# Superexchange as a rigorous lower bound: 5 electrons in 4 orbitals of the radical CC=[C]N with its N–H9 and N–H10 bonds stretched to 2.10 Å

The radical C₃H₆N (SMILES CC=[C]N, with its heavy atoms numbered from the left), with its N–H9 and N–H10 bonds stretched from 1.01 to 2.10 Å. Bond lengths in Å: C3–N 1.36. We keep 5 electrons in 4 atom-centred combinations of ROHF/cc-pVDZ orbitals of the doublet, and freeze the other 26. They are 1 = p(C3), 2 = p(N), 3 = sp(N), 4 = s(H9). Only the Coulomb integrals (pp|qq) and the larger exchange integrals (pq|pq) are kept, and the mean field of the others is included in h.

H = Σ h_pq E_pq + ½ Σ (pq|rs) (E_pq E_rs − δ_qr E_ps), where E_pq = a†_p↑ a_q↑ + a†_p↓ a_q↓. It is defined by these rounded integrals, in units of 10 millihartree, with h_pq = h_qp and (pq|rs) = (qp|rs) = (rs|pq). Any others are zero.
h11 = −153, h22 = −231, h33 = −270, h44 = −142, h12 = −15, h13 = 2, h23 = 2, h24 = −4, h34 = −8
(11|11) = 63, (11|22) = 34, (11|33) = 29, (11|44) = 18, (22|22) = 71, (22|33) = 65, (22|44) = 24, (33|33) = 79, (33|44) = 27, (44|44) = 62
(23|23) = 10

Proved bounds are rounded outwards, and the gaps between them come from the printed numbers. Means, estimates and other approximate numbers below are rounded one at a time, so a list of them can miss its exact total in the last digit, and one that shows as zero may just be small. The bounds and gains that are used to compare choices come from unrounded coefficients, so a proof with rounded ones can differ from them. Choices that are combined are tuned again together, so their gains do not simply add.

The aim is to bound the lowest energy E of 5 electrons from below, starting from the limit of weak hopping. Write n_p = E_pp, T_pq = E_pq + E_qp and S_p for the spin in orbital p, with numbers in place of subscripts, as in T12.

## Charges, spins and hops

An exchange integral K = (pq|pq) contributes −2K S_p·S_q − ½ K n_p n_q, and also moves a pair between the occupations (n_p, n_q) = (2, 0) and (0, 2) with the amplitude K. Adding K to the energy of each of those two makes that pair hopping a square. Dropping these squares leaves
H ≥ D − 15 T12 + 2 T13 + 2 T23 − 4 T24 − 8 T34 − 20 S2·S3,
where D depends only on the occupations. It is Σ h_pp n_p, plus (pp|pp) for each doubly occupied orbital, plus ((pp|qq) − ½ K) n_p n_q for each p < q, less K where they hold (2, 0) or (0, 2).

Writing the occupations of orbitals 1 to 4 in a row, D is lowest for 1121, where it is −679. If the hops t T_pq between two singly occupied orbitals lead to occupations that are higher by Δ and Δ′, second-order perturbation theory lowers their singlet by J ≈ 2t²/Δ + 2t²/Δ′. That is Anderson's superexchange, which is an estimate and not a bound.

| hop | t | rise in D | estimated J |
| --- | --- | --- | --- |
| T12 | −15 | 29 (to 2021), 27 (to 0221) | 32.18 |
| T13 | 2 | 66 (to 2111) | none |
| T23 | 2 | 33 (to 1211) | none |
| T24 | −4 | 40 (to 1220), 35 (to 1022) | 1.71 |
| T34 | −8 | 64 (to 1112) | none |

## A trial state

H is small enough to diagonalize numerically, so we use the ground state to choose the total spin and up to six ways to pair the spins. Start from a spin state Φ with the occupations 1121, creating the electrons in the order of their orbitals. A bracket [pq] means that the spins of p and q are ↑↓ − ↓↑, and any other lone spin is up. Then mix in the hops, with amplitudes that are tuned between 0 and twice the estimate −t/Δ, and rounded:
Φ = [12]
X = 0.33 E12 + 0.43 E21 − 0.02 E13 − 0.03 E23 + 0.12 E24 + 0.12 E42 + 0.15 E43
ψ = (1 + X + X²/2) Φ
Summing exactly over its determinants gives, for the main couplings and hops,
⟨S1·S2⟩ ≈ −0.55
⟨T12⟩ ≈ 1.74, ⟨T24⟩ ≈ 0.18, ⟨T34⟩ ≈ 0.25
The hops contribute −28.809 to its energy and the rest of H −669.488, both rounded up, so E ≤ −698.29.

## Completing the square on each hop

When orbitals p and q hold two electrons, T_pq connects only their singlet |s⟩ to |20⟩ and |02⟩, each with the amplitude √2. For any α, α′ > 0 take the vectors x = α|20⟩ + √2 t|s⟩ and y = α′|02⟩ + √2 t|s⟩. The nonnegative operator xx†/α + yy†/α′ is then that part of t T_pq, plus α|20⟩⟨20| + α′|02⟩⟨02| + J|s⟩⟨s|. When they hold one or three electrons, T_pq has the eigenvalues ±1, so t T_pq + |t| ≥ 0. Altogether,
t T_pq ≥ −F(n_p, n_q) − J |s⟩⟨s|, with J = 2t²/α + 2t²/α′,
where F(2, 0) = α, F(0, 2) = α′, F = |t| when n_p + n_q is odd, and F = 0 otherwise. On singly occupied orbitals |s⟩⟨s| = ¼ − S_p·S_q.

A larger α gives a smaller J, but it is taken from the energy of the ionic occupations, which mustn't sink below the rest. So α can be about Δ, less |t| for each other hop that the transfer leaves with an odd number of electrons, plus the spin energy that the transfer destroys. Occupations with two transfers limit the sum of two α, and at a fixed sum, Σ t²/α is least with each α in proportion to |t|. These values were tuned numerically, and each J is rounded up. To allow for rounding, the tuning for a proof keeps 1.5 millihartree to spare on all the occupations but those of Φ.

| hop | Σ of the sizes of the other hops at its ends | α | α′ | J |
| --- | --- | --- | --- | --- |
| T12 | 8 | 45 | 43 | 20.47 |
| T13 | 25 | 43 | 0.55 | 14.74 |
| T23 | 29 | 16 | 0.29 | 28.09 |
| T24 | 25 | 38 | 40 | 1.65 |
| T34 | 8 | 9.6 | 92 | 14.73 |

A hop that has an odd number of electrons in 1121 itself would lose a whole |t| there. But its two values of F need only have a product of at least t², so move most of the cost to the other side:
T13: F(2, 1) = 27 and F(1, 2) = 0.15
T23: F(2, 1) = 7.7 and F(1, 2) = 0.52
T34: F(1, 2) = 35 and F(2, 1) = 1.83

Now H is at least D − Σ F plus spin terms. These are −J/4 for each hop whose orbitals are both singly occupied, and the Heisenberg model
20.47 S1·S2 + 14.74 S1·S3 + 8.09 S2·S3 + 1.65 S2·S4 + 14.73 S3·S4

## Bounding the spins

In 1121 only orbitals 1, 2 and 4 have spins, so concentrate on the couplings among those, and bound each of the others by itself. Each S_p·S_q lies between −¾ and ¼, which gives about −16.59. But a spin can't satisfy all its couplings at once, so split the model into clusters and bound each whole. Three spins with the couplings a, b and c have their lowest doublet at −(a + b + c)/4 − ½ √(a² + b² + c² − ab − bc − ca), because adding (a + b + c)/4 leaves an operator whose square is constant on doublets.

- 20.47 S1·S2 + 1.65 S2·S4 has a, b, c = 20.47, 0, 1.65, so the lowest doublet is near −15.38 and the state with all spins up near 5.53. It is at least −15.38.

With −J/4 for each hop between lone spins, summed and rounded down, the spin terms in 1121 are at least −15.38 − 5.53 = −20.91.

## Checking the occupations

An empty or doubly occupied orbital has no spin, so it drops out of its clusters, and what is left of each is bounded in the same way, rounding down. What remains is a classical problem: to find the lowest total among the 16 ways to occupy the orbitals. The closest contenders are these.

| occupations | D − D(1121) | Σ F | spin terms, at least | total |
| --- | --- | --- | --- | --- |
| 1121 | 0 | 2.5 | −20.91 | −23.41 |
| 0221 | 27 | 49.38 | 0 | −22.38 |
| 2021 | 29 | 51.12 | 0 | −22.12 |
| 1211 | 33 | 26.7 | −29.48 | −23.18 |
| 1022 | 35 | 55.44 | 0 | −20.44 |
| 1220 | 40 | 62.75 | 0 | −22.75 |
| 1112 | 64 | 39 | −48.32 | −23.32 |
| 0212 | 66 | 87.7 | 0 | −21.7 |
| 1202 | 103 | 125 | 0 | −22 |
| 2012 | 128 | 149 | 0 | −21 |

The other 6 have totals of at least −5.48. Hence E ≥ −679 − 23.41 = −702.41.

The lower bound is at most 4.12 below the upper bound. Evaluating each nonnegative part in ψ shows where that slack lies.

| part | slack |
| --- | --- |
| the squares for T12 | 0.44 |
| the squares for T24 | 0.97 |
| the squares for T34 | 0.40 |
| the squares for the weaker hops | 0.75 |
| the squares for pair hopping | 0.97 |
| the bounds on the spin terms | 0.18 |
| occupations whose total isn't the lowest | 0.40 |
| rounding of the total and of the rows above | 0.01 |

## Letting α depend on the other orbitals

A transfer can cost much less once other electrons have moved, and a single α has to respect the cheapest case. The least rise in D for each of the main hops between lone spins, first from 1121 and then from any occupations with one electron at each of its ends, is: T12, 27 and 2; T24, 35 and 23.

The other orbitals' occupations commute with T_pq, so its squares may depend on them. When they differ from those in 1121, use other values β and β′ in place of α and α′. The singlet then costs 2t²/β + 2t²/β′, and any excess over J, rounded up, becomes F(1, 1).

With everything optimized again and nothing rounded, the bound would be about −702.00 without any β. From there, using β for one hop would gain (computed, not proved): T12, 0.37; T24, 0.05. Doing it for all of these would gain 0.49. That is too little of the gap of 4.12 to be worth a second proof.

## Result

So −702.41 ≤ E ≤ −698.29 is proved for this Hamiltonian. The window is 4.12 wide (about 41 millihartree). Diagonalizing in floating point gives E ≈ −698.45, which isn't part of the proof.

# The same method for 8 electrons in 6 orbitals of cis-dichloroethylene with its C3–Cl4 bond stretched to 3.50 Å

cis-dichloroethylene (C₂H₂Cl₂, SMILES Cl/C=C\Cl, with its heavy atoms numbered from the left), with its C3–Cl4 bond stretched from 1.71 to 3.50 Å. It lies in the xy plane. Bond lengths in Å: C2–C3 1.32. We keep 8 electrons in 6 atom-centred combinations of RHF/6-31G orbitals, and freeze the other 40. They are 1 = pz(C2), 2 = pz(C3), 3 = p(Cl4), 4 = pz(Cl4), 5 = p(C3→Cl4), 6 = p(Cl4→C3). Only the Coulomb integrals (pp|qq) and the larger exchange integrals (pq|pq) are kept, and the mean field of the others is included in h.

H = Σ h_pq E_pq + ½ Σ (pq|rs) (E_pq E_rs − δ_qr E_ps), where E_pq = a†_p↑ a_q↑ + a†_p↓ a_q↓. It is defined by these rounded integrals, in units of 5 millihartree, with h_pq = h_qp and (pq|rs) = (qp|rs) = (rs|pq). Any others are zero.
h11 = −329, h22 = −390, h33 = −560, h44 = −560, h55 = −406, h66 = −550, h12 = −30, h24 = −1, h56 = −13
(11|11) = 125, (11|22) = 66, (11|33) = 24, (11|44) = 24, (11|55) = 63, (11|66) = 27, (22|22) = 122, (22|33) = 29, (22|44) = 29, (22|55) = 109, (22|66) = 34, (33|33) = 104, (33|44) = 92, (33|55) = 33, (33|66) = 89, (44|44) = 104, (44|55) = 33, (44|66) = 89, (55|55) = 124, (55|66) = 38, (66|66) = 97
(25|25) = 7, (34|34) = 6, (36|36) = 5, (46|46) = 5

The aim is to bound the lowest energy E of 8 electrons from below, starting from the limit of weak hopping.

## Charges, spins and hops

An exchange integral K = (pq|pq) contributes −2K S_p·S_q − ½ K n_p n_q, and also moves a pair between the occupations (n_p, n_q) = (2, 0) and (0, 2) with the amplitude K. Adding K to the energy of each of those two makes that pair hopping a square. Dropping these squares leaves
H ≥ D − 30 T12 − T24 − 13 T56 − 14 S2·S5 − 12 S3·S4 − 10 S3·S6 − 10 S4·S6,
where D depends only on the occupations. It is Σ h_pp n_p, plus (pp|pp) for each doubly occupied orbital, plus ((pp|qq) − ½ K) n_p n_q for each p < q, less K where they hold (2, 0) or (0, 2).

Writing the occupations of orbitals 1 to 6 in a row, D is lowest for 112211, where it is −2327.5.

| hop | t | rise in D | estimated J |
| --- | --- | --- | --- |
| T12 | −30 | 50.5 (to 202211), 64.5 (to 022211) | 63.55 |
| T24 | −1 | 130 (to 122111) | none |
| T56 | −13 | 113.5 (to 112220), 21.5 (to 112202) | 18.70 |

## A trial state

H is small enough to diagonalize numerically, so we use the ground state to choose the total spin and up to six ways to pair the spins. Start from a spin state Φ with the occupations 112211, creating the electrons in the order of their orbitals. A bracket [pq] means that the spins of p and q are ↑↓ − ↓↑. Then mix in the hops, with amplitudes that are tuned between 0 and twice the estimate −t/Δ, and rounded:
Φ = 5[12][56] + [15][26]
X = 0.36 E12 + 0.39 E21 + 0.01 E24 + 0.1 E56 + 0.46 E65
ψ = (1 + X + X²/2) Φ
Summing exactly over its determinants gives, for the main couplings and hops,
⟨S1·S2⟩ ≈ −0.55, ⟨S2·S5⟩ ≈ 0.06, ⟨S5·S6⟩ ≈ −0.58
⟨T12⟩ ≈ 1.72, ⟨T56⟩ ≈ 1.37
The hops contribute −69.45 to its energy and the rest of H −2307.84, both rounded up, so E ≤ −2377.29.

## Completing the square on each hop

These values were tuned numerically, and each J is rounded up.

| hop | Σ of the sizes of the other hops at its ends | α | α′ | J |
| --- | --- | --- | --- | --- |
| T12 | 1 | 95 | 70 | 44.67 |
| T24 | 30 | 13 | 0.16 | 12.66 |
| T56 | 0 | 85 | 32 | 14.54 |

A hop that has an odd number of electrons in 112211 itself would lose a whole |t| there. But its two values of F need only have a product of at least t², so move most of the cost to the other side:
T24: F(2, 1) = 16 and F(1, 2) = 0.07

Now H is at least D − Σ F plus spin terms. These are −J/4 for each hop whose orbitals are both singly occupied, and the Heisenberg model
44.67 S1·S2 + 12.66 S2·S4 − 14 S2·S5 − 12 S3·S4 − 10 S3·S6 − 10 S4·S6 + 14.54 S5·S6

## Bounding the spins

In 112211 only orbitals 1, 2, 5 and 6 have spins, so concentrate on the couplings among those, and bound each of the others by itself. Each S_p·S_q lies between −¾ and ¼, which gives about −47.91. But a spin can't satisfy all its couplings at once, so split the model into clusters and bound each whole. The formula for three spins also gives the lowest singlet of four spins, with a, b, c = J12 + J34, J13 + J24, J14 + J23 in terms of their couplings. Every level of four spins that isn't a singlet appears among the four states with one spin down.

- 44.67 S1·S2 − 14 S2·S5 + 14.54 S5·S6 has a, b, c = 59.21, 0, −14, so the lowest singlet is near −44.96, the lowest state with one spin down near −30.66 and the state with all spins up near 11.30. It is at least −44.96.

With −J/4 for each hop between lone spins, summed and rounded down, the spin terms in 112211 are at least −44.96 − 14.81 = −59.77.

## Checking the occupations

What remains is a classical problem: to find the lowest total among the 90 ways to occupy the orbitals. The closest contenders are these.

| occupations | D − D(112211) | Σ F | spin terms, at least | total |
| --- | --- | --- | --- | --- |
| 112211 | 0 | 0.07 | −59.77 | −59.84 |
| 112112 | 11 | 13 | −58.05 | −60.05 |
| 122102 | 19.5 | 78 | 0 | −58.5 |
| 112202 | 21.5 | 32.07 | −44.68 | −55.25 |
| 022202 | 43.5 | 102 | 0 | −58.5 |
| 202211 | 50.5 | 95.16 | −14.55 | −59.21 |
| 202220 | 121.5 | 180.16 | 0 | −58.66 |

The other 83 have totals of at least −49.5. Hence E ≥ −2327.5 − 60.05 = −2387.55.

The lower bound is at most 10.26 below the upper bound.

| part | slack |
| --- | --- |
| the squares for T12 | 2.15 |
| the squares for T24 | 0.06 |
| the squares for T56 | 0.96 |
| the squares for pair hopping | 0.39 |
| the bounds on the spin terms | 0.03 |
| occupations whose total isn't the lowest | 6.66 |
| rounding of the total and of the rows above | 0.01 |

## Letting α depend on the other orbitals

The least rise in D for each of the main hops between lone spins, first from 112211 and then from any occupations with one electron at each of its ends, is: T12, 50.5 and 4; T56, 21.5 and −205.

The other orbitals' occupations commute with T_pq, so its squares may depend on them. When they differ from those in 112211, use other values β and β′ in place of α and α′.

With everything optimized again and nothing rounded, the bound would be about −2386.91 without any β. From there, using β for one hop would gain (computed, not proved): T12, 5.41; T56, 3.01. Doing it for all of these would gain 6.23. A hop can help with others though not alone, so start from all of them, and leave out each in turn, smallest gain first, if nine tenths of that total remains. Do it for T12 and T56.

| hop | α | α′ | J | β, β′ and F(1, 1) |
| --- | --- | --- | --- | --- |
| T12 | 86 | 101 | 38.76 | 98, 68, 6.08 |
| T24 | 29 | 0.36 | 5.63 | none |
| T56 | 121 | 29 | 14.45 | 75, 28, 2.13 |

T24: F(2, 1) = 14 and F(1, 2) = 0.08

The clusters become
- 38.76 S1·S2 − 14 S2·S5 + 14.45 S5·S6 has a, b, c = 53.21, 0, −14, so the lowest singlet is near −40.51, the lowest state with one spin down near −26.37 and the state with all spins up near 9.80. It is at least −40.52.

With −J/4 for each hop between lone spins, summed and rounded down, the spin terms in 112211 are at least −40.52 − 13.31 = −53.83.

| occupations | D − D(112211) | Σ F | spin terms, at least | total |
| --- | --- | --- | --- | --- |
| 112211 | 0 | 0.08 | −53.83 | −53.91 |
| 112112 | 11 | 19.08 | −45.19 | −53.27 |
| 122102 | 19.5 | 72 | 0 | −52.5 |
| 112202 | 21.5 | 35.16 | −38.76 | −52.42 |
| 022202 | 43.5 | 96 | 0 | −52.5 |
| 202211 | 50.5 | 88.49 | −14.46 | −52.45 |
| 201212 | 59.5 | 111.36 | 0 | −51.86 |
| 202112 | 59.5 | 112 | 0 | −52.5 |
| 022211 | 64.5 | 103.13 | −14.46 | −53.09 |
| 112220 | 113.5 | 127.16 | −38.76 | −52.42 |

The other 80 have totals of at least −51.86. Hence E ≥ −2327.5 − 53.91 = −2381.41.

The lower bound is at most 4.12 below the upper bound.

| part | slack |
| --- | --- |
| the squares for T12 | 0.92 |
| the squares for T24 | 0.09 |
| the squares for T56 | 0.76 |
| the squares for pair hopping | 0.39 |
| the bounds on the spin terms | 0.02 |
| occupations whose total isn't the lowest | 1.93 |
| rounding of the total and of the rows above | 0.01 |

## Result

So −2381.41 ≤ E ≤ −2377.29 is proved for this Hamiltonian. The window is 4.12 wide (about 21 millihartree). Diagonalizing in floating point gives E ≈ −2378.61, which isn't part of the proof.

# The same method for the π electrons of the molecule O=C=CC=S with its O–C2 bond stretched to 1.65 Å

The molecule C₃H₂OS (SMILES O=C=CC=S, with its heavy atoms numbered from the left), with its O–C2 bond stretched from 1.15 to 1.65 Å. Bond lengths in Å: C2–C3 1.31; C4–S 1.63. We keep 6 electrons in 5 atom-centred combinations of RHF/6-31G orbitals, and freeze the other 38. They are 1 = p(O), 2 = p(C2), 3 = p(C3), 4 = p(C4), 5 = p(S). Only the Coulomb integrals (pp|qq) are kept, and the mean field of the others is included in h.

H = Σ h_pq E_pq + ½ Σ (pq|rs) (E_pq E_rs − δ_qr E_ps), where E_pq = a†_p↑ a_q↑ + a†_p↓ a_q↓. It is defined by these rounded integrals, in units of 5 millihartree, with h_pq = h_qp and (pq|rs) = (qp|rs) = (rs|pq). Any others are zero.
h11 = −384, h22 = −343, h33 = −330, h44 = −308, h55 = −257, h12 = −15, h13 = 4, h23 = −32, h24 = 3, h34 = −25, h35 = 2, h45 = −22
(11|11) = 158, (11|22) = 59, (11|33) = 35, (11|44) = 26, (11|55) = 19, (22|22) = 127, (22|33) = 67, (22|44) = 41, (22|55) = 26, (33|33) = 127, (33|44) = 64, (33|55) = 37, (44|44) = 126, (44|55) = 56, (55|55) = 96

The aim is to bound the lowest energy E of 6 electrons from below, starting from the limit of weak hopping.

## Charges, spins and hops

H = D − 15 T12 + 4 T13 − 32 T23 + 3 T24 − 25 T34 + 2 T35 − 22 T45,
where D depends only on the occupations. It is Σ h_pp n_p, plus (pp|pp) for each doubly occupied orbital, plus (pp|qq) n_p n_q for each p < q.

Writing the occupations of orbitals 1 to 5 in a row, D is lowest for 21111, where it is −1279.

| hop | t | rise in D | estimated J |
| --- | --- | --- | --- |
| T12 | −15 | 64 (to 12111) | none |
| T13 | 4 | 87 (to 11211) | none |
| T23 | −32 | 61 (to 22011), 59 (to 20211) | 68.29 |
| T24 | 3 | 90 (to 22101), 81 (to 20121) | 0.42 |
| T34 | −25 | 66 (to 21201), 59 (to 21021) | 40.13 |
| T35 | 2 | 98 (to 21210), 51 (to 21012) | 0.24 |
| T45 | −22 | 75 (to 21120), 35 (to 21102) | 40.56 |

## A trial state

H is small enough to diagonalize numerically, so we use the ground state to choose the total spin and up to six ways to pair the spins. Start from a spin state Φ with the occupations 21111, creating the electrons in the order of their orbitals. A bracket [pq] means that the spins of p and q are ↑↓ − ↓↑. Then mix in the hops, with amplitudes that are tuned between 0 and twice the estimate −t/Δ, and rounded:
Φ = 5[23][45] − [24][35]
X = 0.22 E21 − 0.09 E31 + 0.36 E23 + 0.41 E32 − 0.07 E24 + 0.26 E34 + 0.31 E43 − 0.08 E53 + 0.24 E45 + 0.43 E54
ψ = (1 + X + X²/2) Φ
Summing exactly over its determinants gives, for the main couplings and hops,
⟨S2·S3⟩ ≈ −0.50, ⟨S3·S4⟩ ≈ −0.10, ⟨S4·S5⟩ ≈ −0.54
⟨T12⟩ ≈ 0.38, ⟨T23⟩ ≈ 1.54, ⟨T34⟩ ≈ 0.56, ⟨T45⟩ ≈ 1.43
The hops contribute −101.579 to its energy and the rest of H −1251.764, both rounded up, so E ≤ −1353.34.

## Completing the square on each hop

These values were tuned numerically, and each J is rounded up.

| hop | Σ of the sizes of the other hops at its ends | α | α′ | J |
| --- | --- | --- | --- | --- |
| T12 | 39 | 8.7 | 226 | 53.72 |
| T13 | 74 | 1.8 | 43 | 18.53 |
| T23 | 49 | 86 | 79 | 49.74 |
| T24 | 94 | 26 | 45 | 1.1 |
| T34 | 63 | 46 | 54 | 50.33 |
| T35 | 83 | 30 | 12 | 0.94 |
| T45 | 30 | 85 | 51 | 30.37 |

A hop that has an odd number of electrons in 21111 itself would lose a whole |t| there. But its two values of F need only have a product of at least t², so move most of the cost to the other side:
T12: F(1, 2) = 41 and F(2, 1) = 5.49
T13: F(1, 2) = 20 and F(2, 1) = 0.8

Now H is at least D − Σ F plus spin terms. These are −J/4 for each hop whose orbitals are both singly occupied, and the Heisenberg model
53.72 S1·S2 + 18.53 S1·S3 + 49.74 S2·S3 + 1.1 S2·S4 + 50.33 S3·S4 + 0.94 S3·S5 + 30.37 S4·S5

## Bounding the spins

In 21111 only orbitals 2, 3, 4 and 5 have spins, so concentrate on the couplings among those, and bound each of the others by itself. Each S_p·S_q lies between −¾ and ¼, which gives about −99.36. But a spin can't satisfy all its couplings at once, so split the model into clusters and bound each whole.

- 49.74 S2·S3 + 1.1 S2·S4 + 50.33 S3·S4 + 0.94 S3·S5 + 30.37 S4·S5 has a, b, c = 80.11, 2.04, 50.33, so the lowest singlet is near −67.24, the lowest state with one spin down near −46.40 and the state with all spins up near 33.12. It is at least −67.25.

With −J/4 for each hop between lone spins, summed and rounded down, the spin terms in 21111 are at least −67.25 − 33.12 = −100.37.

## Checking the occupations

What remains is a classical problem: to find the lowest total among the 45 ways to occupy the orbitals. The closest contenders are these.

| occupations | D − D(21111) | Σ F | spin terms, at least | total |
| --- | --- | --- | --- | --- |
| 21111 | 0 | 6.29 | −100.37 | −106.66 |
| 11112 | 64 | 24 | −147.32 | −107.32 |
| 20202 | 82 | 184.7 | 0 | −102.7 |
| 12012 | 90 | 193 | 0 | −103 |
| 12102 | 91 | 177 | −18.54 | −104.54 |
| 11202 | 102 | 152 | −53.72 | −103.72 |
| 12021 | 106 | 209 | 0 | −103 |
| 22020 | 124 | 226.8 | 0 | −102.8 |
| 02112 | 234 | 289 | −50.34 | −105.34 |
| 02202 | 289 | 392 | 0 | −103 |

The other 35 have totals of at least −102.04. Hence E ≥ −1279 − 107.32 = −1386.32.

The lower bound is at most 32.98 below the upper bound.

| part | slack |
| --- | --- |
| the squares for T12 | 1.24 |
| the squares for T23 | 4.51 |
| the squares for T34 | 9.72 |
| the squares for T45 | 3.11 |
| the squares for the weaker hops | 4.13 |
| the bounds on the spin terms | 1.13 |
| occupations whose total isn't the lowest | 9.13 |
| rounding of the total and of the rows above | 0.01 |

## Letting α depend on the other orbitals

The least rise in D for each of the main hops between lone spins, first from 21111 and then from any occupations with one electron at each of its ends, is: T23, 59 and −21; T24, 81 and −3; T34, 59 and 14; T35, 51 and 18; T45, 35 and 7.

The other orbitals' occupations commute with T_pq, so its squares may depend on them. When they differ from those in 21111, use other values β and β′ in place of α and α′.

With everything optimized again and nothing rounded, the bound would be about −1384.26 without any β. From there, using β for one hop would gain (computed, not proved): T23, 4.62; T24, 0.01; T34, 8.91; T35, 0.02; T45, 3.81. Doing it for all of these would gain 9.23. A hop can help with others though not alone, so start from all of them, and leave out each in turn, smallest gain first, if nine tenths of that total remains. Do it for T34.

| hop | α | α′ | J | β, β′ and F(1, 1) |
| --- | --- | --- | --- | --- |
| T12 | 13 | 199 | 36.88 | none |
| T13 | 5.2 | 65 | 6.65 | none |
| T23 | 89 | 79 | 48.94 | none |
| T24 | 34 | 40 | 0.98 | none |
| T34 | 97 | 85 | 27.6 | 38, 42, 35.06 |
| T35 | 26 | 3.2 | 2.81 | none |
| T45 | 82 | 46 | 32.85 | none |

T12: F(1, 2) = 39 and F(2, 1) = 5.77
T13: F(1, 2) = 41 and F(2, 1) = 0.4

The clusters become
- 48.94 S2·S3 + 0.98 S2·S4 + 27.6 S3·S4 + 2.81 S3·S5 + 32.85 S4·S5 has a, b, c = 81.79, 3.79, 27.6, so the lowest singlet is near −62.91, the lowest state with one spin down near −34.03 and the state with all spins up near 28.30. It is at least −62.92.

With −J/4 for each hop between lone spins, summed and rounded down, the spin terms in 21111 are at least −62.92 − 28.3 = −91.22.

| occupations | D − D(21111) | Σ F | spin terms, at least | total |
| --- | --- | --- | --- | --- |
| 21111 | 0 | 6.17 | −91.22 | −97.39 |
| 21102 | 35 | 82.17 | −48.95 | −96.12 |
| 20211 | 59 | 122 | −32.86 | −95.86 |
| 21021 | 59 | 154.97 | 0 | −95.97 |
| 22011 | 61 | 124.2 | −32.86 | −96.06 |
| 11112 | 64 | 59.06 | −103.11 | −98.17 |
| 12111 | 64 | 109.06 | −52.18 | −97.24 |
| 21201 | 66 | 161.77 | 0 | −95.77 |
| 12012 | 90 | 185.2 | 0 | −95.2 |
| 11202 | 102 | 160 | −36.88 | −94.88 |

The other 35 have totals of at least −94.2. Hence E ≥ −1279 − 98.17 = −1377.17.

The lower bound is at most 23.83 below the upper bound.

| part | slack |
| --- | --- |
| the squares for T12 | 1.71 |
| the squares for T23 | 4.24 |
| the squares for T34 | 5.83 |
| the squares for T45 | 4.09 |
| the squares for the weaker hops | 4.28 |
| the bounds on the spin terms | 0.11 |
| occupations whose total isn't the lowest | 3.57 |

## Result

So −1377.17 ≤ E ≤ −1353.34 is proved for this Hamiltonian. The window is 23.83 wide (about 119 millihartree). Diagonalizing in floating point gives E ≈ −1357.65, which isn't part of the proof.